The Neumann gap of a polyomino of 22 squares

· · · · · A · ·
· · · · · B · ·
· · C · D E F ·
G H I J K L M N
O · · P Q R S ·
· · · T U · V ·

With ∂ψ/∂n = 0 on the boundary of these 22 unit squares, the continuum −∇² has λ₁ = 0. Bound λ₂. How good are the upper bounds from its area and moments?

Bounds are rounded outwards (lower ones down, upper ones up). Widths and ratios come from the printed bounds.

Let m be the mean of ψ on a square. Over adjacent pairs, Σ(m − m′)² ≤ ∫|∇ψ|², and the variance within the squares is at most ∫|∇ψ|²/π². Adding the variances between and within them gives 1/λ₂ ≤ 1/a + 1/π², where a is the gap of the squares' graph Laplacian.

Dropping EL, FM, JP, LR, MS and TU leaves a tree. Join every pair of squares by its path. By Cauchy–Schwarz, 22/a is at most the largest total length of the paths through one link.

link | smaller side | sizes | each side's summed distances to it | total length
KQ | PQRSTUV | 7, 15 | 10, 37 | 7×15 + 15×10 + 7×37 = 514
JK | CGHIJO | 6, 16 | 12, 36 | 6×16 + 16×12 + 6×36 = 504
IJ | CGHIO | 5, 17 | 7, 52 | 5×17 + 17×7 + 5×52 = 464
DK | ABDEF | 5, 17 | 8, 41 | 5×17 + 17×8 + 5×41 = 426
DE | ABEF | 4, 18 | 4, 58 | 4×18 + 18×4 + 4×58 = 376
HI | GHO | 3, 19 | 3, 70 | 3×19 + 19×3 + 3×70 = 324
QR | RSV | 3, 19 | 3, 56 | 3×19 + 19×3 + 3×56 = 282
KL | LMN | 3, 19 | 3, 48 | 3×19 + 19×3 + 3×48 = 258
GH | GO | 2, 20 | 1, 89 | 2×20 + 20×1 + 2×89 = 238
BE | AB | 2, 20 | 1, 77 | 2×20 + 20×1 + 2×77 = 214
RS | SV | 2, 20 | 1, 75 | 2×20 + 20×1 + 2×75 = 210
LM | MN | 2, 20 | 1, 67 | 2×20 + 20×1 + 2×67 = 194
PQ | PT | 2, 20 | 1, 59 | 2×20 + 20×1 + 2×59 = 178
GO | O | 1, 21 | 0, 109 | 21 + 109 = 130
AB | A | 1, 21 | 0, 97 | 21 + 97 = 118
SV | V | 1, 21 | 0, 95 | 21 + 95 = 116
MN | N | 1, 21 | 0, 87 | 21 + 87 = 108
EF | F | 1, 21 | 0, 79 | 21 + 79 = 100
PT | T | 1, 21 | 0, 79 | 21 + 79 = 100
CI | C | 1, 21 | 0, 75 | 21 + 75 = 96
QU | U | 1, 21 | 0, 61 | 21 + 61 = 82

So a ≥ 11/257 and λ₂ ≥ 0.0426. The full Laplacian has the diagonal (1, 2, 1, 2, 4, 2, 2, 2, 3, 3, 4, 4, 4, 1, 1, 3, 4, 3, 3, 2, 2, 1). With 0.0977 taken off it, the pivots are 0.902, 0.794, 0.902, 1.90, 2.12, 1.43, 1.90, 1.38, 1.07, 1.97, 2.69, 2.62, 2.43, 0.490, −0.044, 3.48, 3.42, 1.98, 1.20, 1.60, 0.777, 0.0010. Only O's is negative, so a > 0.0977 and λ₂ ≥ 0.0967. From above, try a bilinear ψ with these corner values:

  ·   ·   ·   ·   · −10 −10   ·   ·
  ·   ·   ·   ·   ·  −9  −9   ·   ·
  ·   ·  11  12  −5  −7  −8  −8   ·
 23  20  13   8  −2  −5  −7  −8  −9
 23  21  14   4   0  −4  −7  −8  −9
 24  24   ·   0  −1  −3  −7  −8   ·
  ·   ·   ·  −1  −2  −2  −8  −8   ·

Summed from A to V, ∫|∇ψ|² = (6 + 16 + 66 + 76 + 28 + 4 + 40 + 300 + 376 + 336 + 88 + 40 + 6 + 6 + 34 + 84 + 58 + 76 + 6 + 12 + 10 + 4)/6 = 836/3, ∫ψ² = (3252 + 2458 + 4380 + 850 + 1654 + 2164 + 17050 + 10554 + 3604 + 384 + 316 + 1210 + 2028 + 2604 + 19060 + 60 + 172 + 1030 + 2028 + 42 + 148 + 2164)/36 = 19303/9 and ∫ψ = −5/4. Without its mean, ψ gives λ₂ ≤ 0.130. On triangles of diameter h, Crouzeix–Raviart elements with Liu's correction, and conforming linear ones, give these lower and upper bounds:

h | edges | lower | upper | width/upper | time
1 | 149 | 0.103 | 0.132 | 22% | 8 ms
1/2 | 562 | 0.111 | 0.123 | 9.8% | 20 ms
1/4 | 2180 | 0.1147 | 0.1194 | 3.9% | 30 ms
1/8 | 8584 | 0.1161 | 0.1180 | 1.6% | 0.3 s (also bounding λ₃ to λ₆)

From the picture's lower left corner, the centroid is (97/22, 53/22), the variances of x and y are 5521/1452 and 2353/1452, and their covariance is 32/121. So x, less its mean, gives λ₂ ≤ 0.263, which is 2.2 times the table's 0.1180. The disc of equal area (Szegő–Weinberger) gives 1.8412²π/22 ≤ 0.485, or 4.1 times.